Density-matrix bounds for NSiO as the Si–O bond stretches, (9e, 8o)

The model geometry is linear, with these bond lengths in Å: Si–N 1.65; Si–O 1.52. From there Si–O is set to r = 1.3, 1.52, 1.8, 2.2, 2.6, 3 and 3.8 Å, the pieces moving rigidly. At each point H is the Coulomb Hamiltonian of 9 electrons in the 8 natural orbitals of a ²B₂ CASSCF/cc-pVDZ solution, with 10 inner orbitals (7 a₁, 2 b₁, 1 b₂) kept full. This finite model is defined by its integrals in double precision, and its lower bounds say nothing about the continuum.

Orbitals at 1.52 Å (C2v labels; main atomic weights):
1 (a₁): σ(Si–O); O 2p 60%, Si 3s 29%
2 (a₁): σ(Si–N); N 2p 58%, O 2p 18%
3 (b₁): π(Si–N); N 2p 75%, Si 3p 20%
4 (b₂): π(Si–O); O 2p 73%, Si 3p 25%
5 (b₂): mixed π; N 2p 84%
6 (a₁): σ*(Si–N, Si–O); Si 3s 51%, N 2p 27%
7 (b₂): π*(Si–N, Si–O); Si 3p 62%, O 2p 19%
8 (b₁): π*(Si–N, Si–O); Si 3p 57%, N 2p 24%, non-valence 13%

E(r) is H's lowest doublet eigenvalue, in millihartree (mEh) from −418.105 hartree. The correlation energy will mean its depth below Φ, the high-spin determinant of these orbitals with most weight in that state. How do the lower bounds hold up along this path, and what do they prove about its shape?

Energy bounds are rounded outwards (lower ones down, upper ones up). The gaps and percentages that follow come from the printed numbers.

⟨H⟩ is linear in the one- and two-electron density matrices (the moments), so its minimum under conditions that every state obeys is a lower bound, here certified in interval arithmetic. The minimizing moments are called the optimum. With annihilators a, occupations n = a†a and their total N, ⟨B†B⟩ ≥ 0 for any linear combination B of monomials aa (D), a†a† (Q) or a†a (G). For aaa (T1) or a†aa (T2), the three-electron terms cancel in ⟨B†B + BB†⟩ ≥ 0. With S_z = S = 1/2, the sum rules are ⟨X(N↑ − 5)⟩ = ⟨X(N↓ − 4)⟩ = ⟨XS₊⟩ = 0 for X = 1 or a†a.

Full CI gives the trial state Ψ (²B₂), which is numerically exact, so the gaps below are the lower bounds' own slack.
r | natural occupations | weight of Φ | correlation energy | E ≤
1.3 Å | 1.99 1.97 1.95 1.95 1.00 0.05 0.05 0.04 | 0.93 | 95.9 | −31.591
1.52 Å | 1.98 1.95 1.94 1.94 1.00 0.07 0.06 0.06 | 0.90 | 120 | −120.246
1.8 Å | 1.97 1.91 1.90 1.84 1.03 0.13 0.13 0.09 | 0.80 | 198 | −92.34
2.2 Å | 1.95 1.90 1.88 1.77 1.01 0.26 0.12 0.11 | 0.76 | 206 | −42.40
2.6 Å | 1.95 1.90 1.90 1.41 1.00 0.63 0.11 0.11 | 0.55 | 285 | −27.56
3 Å | 1.96 1.90 1.90 1.20 1.00 0.83 0.11 0.11 | 0.43 | 349 | −26.69
3.8 Å | 1.96 1.90 1.90 1.07 1.00 0.96 0.11 0.11 | 0.33 | 430 | −27.01
At 2.6 Å, 3 Å and 3.8 Å, Φ is a poor reference. It may lie well above the Hartree–Fock determinant, which would make the relative gaps there look smaller.

Lower bounds, with each gap as a share of the correlation energy:
r | DQ | DQG | DQG+T1 | DQG+T1+T2
1.3 Å | −986 (995%) | −44.82 (14%) | −37.83 (6.5%) | −32.220 (0.66%)
1.52 Å | −1304 (986%) | −140.6 (17%) | −131.24 (9.2%) | −121.331 (0.90%)
1.8 Å | −1452 (687%) | −121.3 (15%) | −109.78 (8.8%) | −95.73 (1.7%)
2.2 Å | −1520 (717%) | −77.4 (17%) | −62.23 (9.6%) | −46.44 (2.0%)
2.6 Å | −1540 (531%) | −55.9 (9.9%) | −42.29 (5.2%) | −31.29 (1.3%)
3 Å | −1562 (440%) | −50.3 (6.8%) | −38.68 (3.4%) | −29.95 (0.93%)
3.8 Å | −1585 (362%) | −48.2 (4.9%) | −37.84 (2.5%) | −30.07 (0.71%)
mean seconds | 0.3 | 0.5 | 1 | 7.1

Next is the DQG optimum, uncertified. An eigenvalue is the least value of a condition's mean square over B with coefficients of norm 1 (– if above −10⁻⁵). At 1.52 Å, 2.6 Å, 3 Å and 3.8 Å another doublet is so close that the optimum may resemble a mixture of states.
r | DQG gap | largest difference from Ψ's occupations | T1 eigenvalue | T2 eigenvalue | gap closed by T1
1.3 Å | 13.229 | 0.047 | −0.014 | −0.027 | 53%
1.52 Å | 20.354 | 0.061 | −0.017 | −0.036 | 46%
1.8 Å | 28.96 | 0.070 | −0.027 | −0.043 | 40%
2.2 Å | 35.0 | 0.078 | −0.041 | −0.048 | 43%
2.6 Å | 28.34 | 0.064 | −0.036 | −0.044 | 48%
3 Å | 23.61 | 0.060 | −0.030 | −0.033 | 49%
3.8 Å | 21.19 | 0.058 | −0.026 | −0.030 | 49%

At 1.52 Å, Ψ has the leading weights |22221000⟩ 0.897, |21121101⟩ 0.016, |22021002⟩ 0.015 (digits are occupations of that point's natural orbitals, in order). The DQG optimum violates T1, for example on orbitals 4 [π(Si–O)], 5 [mixed π] and 7 [π*(Si–N, Si–O)]. For B = a₇↓a₅↓a₄↓ (braces are anticommutators), {B†, B} = n₄↓n₅↓n₇↓ + (1−n₄↓)(1−n₅↓)(1−n₇↓) = 1 − n₄↓ − n₅↓ − n₇↓ + n₄↓n₅↓ + n₄↓n₇↓ + n₅↓n₇↓ has the mean 0.001 in Ψ, but −0.011 in that optimum. Alone, this inequality gives E ≥ −140.3, closing 1.5% of the gap.

That optimum also violates T2, for example on orbitals 3 [π(Si–N)], 4 [π(Si–O)], 5 [mixed π] and 7, 8 [π*(Si–N, Si–O)]. Take B₁ = a†₃↑a₇↓a₄↓ and B₂ = a†₈↑a₇↓a₅↓.
rounded mean of | Ψ | DQG
{B₁†, B₁} = (1−n₃↑)n₄↓n₇↓ + n₃↑(1−n₄↓)(1−n₇↓) = n₃↑ − n₃↑n₄↓ − n₃↑n₇↓ + n₄↓n₇↓ | 0.012 | 0.009
{B₂†, B₂} = n₅↓n₇↓(1−n₈↑) + (1−n₅↓)(1−n₇↓)n₈↑ | 0.028 | −0.002
{B₁†, B₂} = [n₇↓ + (1−n₇↓)]a†₄↓a†₈↑a₅↓a₃↑ = a†₄↓a†₈↑a₅↓a₃↑ | −0.007 | −0.013
The last column's −0.002 for B₂ is already impossible, and the cross term makes it worse. For B = B₁ + B₂, ⟨B†B + BB†⟩ = 0.009 − 0.002 − 2×0.013 = −0.019, against 0.026 in Ψ. Alone, this 2×2 block gains next to nothing.

At 2.2 Å, where the DQG gap is largest in mEh, Ψ has the leading weights |22221000⟩ 0.760, |22201200⟩ 0.072, |22211100⟩ 0.029. The DQG optimum violates T1, for example on orbitals 2 [π(Si–N)] and 8 [π*(Si–N)]. For B = a₈↓a₂↓a₂↑, {B†, B} = n₂↑n₂↓n₈↓ + (1−n₂↑)(1−n₂↓)(1−n₈↓) = 1 − n₂↑ − n₂↓ − n₈↓ + n₂↑n₂↓ + n₂↑n₈↓ + n₂↓n₈↓ has the mean 0.004 in Ψ, but −0.010 in that optimum. Alone, this inequality gains next to nothing.

That optimum also violates T2, for example on orbitals 2 [π(Si–N)] and 7, 8 [π*(Si–N)]. For B = a†₇↑a₈↑a₂↑, {B†, B} = n₂↑(1−n₇↑)n₈↑ + (1−n₂↑)n₇↑(1−n₈↑) = n₇↑ − n₂↑n₇↑ + n₂↑n₈↑ − n₇↑n₈↑ has the mean 0.009 in Ψ, but −0.013 in that optimum. Alone, this inequality gains next to nothing.

At 3.8 Å, Ψ has the leading weights |22221000⟩ 0.331, |22201200⟩ 0.286, |22211100⟩ 0.264. The DQG optimum violates T1, for example on orbitals 4 [σ(Si–N, Si–O)], 5 [O 2pπ] and 6 [mixed σ]. For B = a₆↓a₅↓a₄↓, {B†, B} = n₄↓n₅↓n₆↓ + (1−n₄↓)(1−n₅↓)(1−n₆↓) = 1 − n₄↓ − n₅↓ − n₆↓ + n₄↓n₅↓ + n₄↓n₆↓ + n₅↓n₆↓ has the mean 0.005 in Ψ, but −0.016 in that optimum. Alone, this inequality gains next to nothing.

One point's lower bound and another's upper bound enclose E(3.8 Å) − E(1.52 Å), which the trial energies put at 93.236.
conditions | at least | at most | width over that
DQG | −48.2 − (−120.246) = 72.046 | −27.01 − (−140.6) = 113.59 | 45%
DQG+T1 | −37.84 − (−120.246) = 82.406 | −27.01 − (−131.24) = 104.23 | 23%
DQG+T1+T2 | −30.07 − (−120.246) = 90.176 | −27.01 − (−121.331) = 94.321 | 4.4%
DQG+T1 proves that 1.52 Å is the lowest of these points in this orbital space, whereas DQG cannot rule out 1.8 Å.